Delsarte–Yudin and Cohn–Woo three-point bounds for 54 particles on the sphere S¹¹ with the Yukawa repulsion exp(−2r)/r

N = 54 classical particles lie on the unit sphere in ℝ¹², and r is the chord between two. The energy E sums exp(−2r)/r over all 1431 pairs, and E₀ is its minimum.

Bounds are rounded outwards (lower ones down, upper ones up). The percentages that pairs and triples leave or close come from the printed bounds.

Write exp(−2r)/r as f(t), with t = x·y = 1 − r²/2. The zonal polynomials of S¹¹ are P₁ = t, P₂ = (12t² − 1)/11, P₃ = (14t³ − 3t)/11, P₄ = (224t⁴ − 84t² + 3)/143, … By the addition theorem, each structure factor S_k = 1 + (1/27) Σ_pairs P_k(t) is a sum of squares. For h = Σ c_k P_k,
E = 1458 c₀ − 27 h(1) + Σ_pairs (f − h) + 27 Σ_(k≥1) c_k S_k,
so E₀ ≥ 1458 c₀ − 27 h(1) if h ≤ f and c₁, c₂, … ≥ 0.

Where should h touch f? The uniform moments are ⟨t^j⟩ = 0, 1/12, 0, 1/56, … If S₁ to S_m vanished, a particle's 53 partners would have Σ t^j = 54⟨t^j⟩ − 1 = −1, 7/2, −1, −1/28, … up to j = m. Rule m, the Gauss or Radau quadrature for these sums, puts w partners at each root t of a polynomial. As f's derivatives are nonnegative, its Hermite interpolant there is an h ≤ f. Each has c_k ≥ 0, and proves E₀ ≥ 27 Σ w f. The last column is the rule's own 1 + Σ w P_(m+1)(t), which no real configuration can make negative. All entries are calculated from the unrounded t and w.
m | polynomial | t (w) | f(t) | lower bound | S_(m+1)
1 | 53t + 1 | −0.019 (53) | 0.04032 | 57.69 | −3.8
2 | (t + 1)(104t − 5) | −1 (3.39), 0.048 (49.61) | 0.009158, 0.04589 | 62.30 | −3.0
3 | 82t² + 22t − 5 | −0.415 (15.63), 0.147 (37.37) | 0.02055, 0.05616 | 65.333 | 0.81
At m = 4 the rule needs w = −1.7 at t = −1. Rule 3 has S₅ = 1.6, S₆ = 1.0, S₇ = 0.72, S₈ = 1.0, S₉ = 1.1, and nothing negative up to k = 16, so by duality those degrees add nothing.

For an explicit h of degree 3, round the nodes to −0.4, −0.4, 0.15, 0.15 (doubled where h is tangent). Calculated unrounded and shown to 6 decimals, f's divided differences are
order 0: 0.021037, 0.021037, 0.056529, 0.056529
order 1: 0.032658, 0.064531, 0.119965
order 2: 0.05795, 0.100789
order 3: 0.077888
h = 0.021037 + 0.032658(t + 0.4) + 0.05795(t + 0.4)² + 0.077888(t + 0.4)²(t − 0.15)
= 0.041503 + 0.082134t + 0.108578t² + 0.077888t³
= 0.050552 + 0.098824 P₁ + 0.09953 P₂ + 0.061198 P₃.
Here f − h = (t + 0.4)²(t − 0.15)² f⁽⁴⁾(ξ)/24 ≥ 0, h(1) = 0.3101 and E₀ ≥ 65.33.

Could real particles follow rule 3? Call its shells A, B. The polynomials ℓ_a = Σ ℓ_ak P_k that are 1 on shell a and 0 on the others are 0.2613 − 1.7792 P₁, 0.7387 + 1.7792 P₁. Sums of their products would be uniform averages, so a pair in shell c, at t, would carry 54 Σ ℓ_ak ℓ_bk P_k(t)/n_k − ℓ_a(1)δ_bc − ℓ_b(1)δ_ac triangles with the other sides a and b, where n_k = 1, 12 counts harmonics. The table uses the unrounded t and ℓ.
ab on c | Gram determinant | count
AA on A | 0.34 | 0.809
AB on A | 0.684 | 13.82
BB on A | 0.767 | 23.551
AA on B | 0.684 | 5.78
AB on B | 0.767 | 9.849
BB on B | 0.942 | 26.521
The counts aren't all integers. About one particle, each of its B partners would see others at azimuthal cosines −0.446 (×9.849), 0.128 (×26.521), so (from the unrounded values) their structure factors on S¹⁰ would start 0, 0, 0.23, 1, 1.53, 0.96.

For three distinct particles x, y, z let u = x·y, v = x·z, p = y·z − uv and q = (1 − u²)(1 − v²). The zonal polynomials of the azimuths about x become Q₀ = 1, Q₁ = p, Q₂ = (11p² − q)/10, Q₃ = (13p³ − 3pq)/10, Q₄ = (65p⁴ − 26p²q + q²)/40, Q₅ = (17p⁵ − 10p³q + pq²)/8, … Averaged over triples, M_k[i, j] = 52⟨u^i v^j Q_k⟩ + ⟨u^(i+j) (1 − u²)^k⟩ is positive semidefinite, by the same addition theorem, and the Gram determinant requires q ≥ p². A semidefinite program adds this up to total degree D, and interval arithmetic verifies its bound.
D | moments | nearest shells t (w) with w > 0.06, uncertified | lower bound | seconds
6 | 22 | −0.42 (15.6), 0.15 (37.4) | no gain | 0.2
8 | 40 | −0.42 (15.6), 0.15 (37.4) | no gain | 0.2
10 | 66 | −0.42 (15.6), 0.15 (37.4) | no gain | 0.5
12 | 101 | −0.42 (15.6), 0.15 (37.4) | no gain | 1.2

The best of 1000 numerical descents has, numerically, 6 kinds of site (30 + 15 + 3 + 3 + 2 + 1), with t from −0.784 to 0.301. Its verified energy gives 65.333 ≤ E₀ ≤ 65.518. Random positions average 76.40, so the correlation energy (the amount that the upper bound saves) is 10.88. Pairs alone leave 1.7% of the correlation energy. Triples close 0% of that at D = 6, 0% at D = 8, 0% at D = 10 and 0% at D = 12, leaving 1.7%.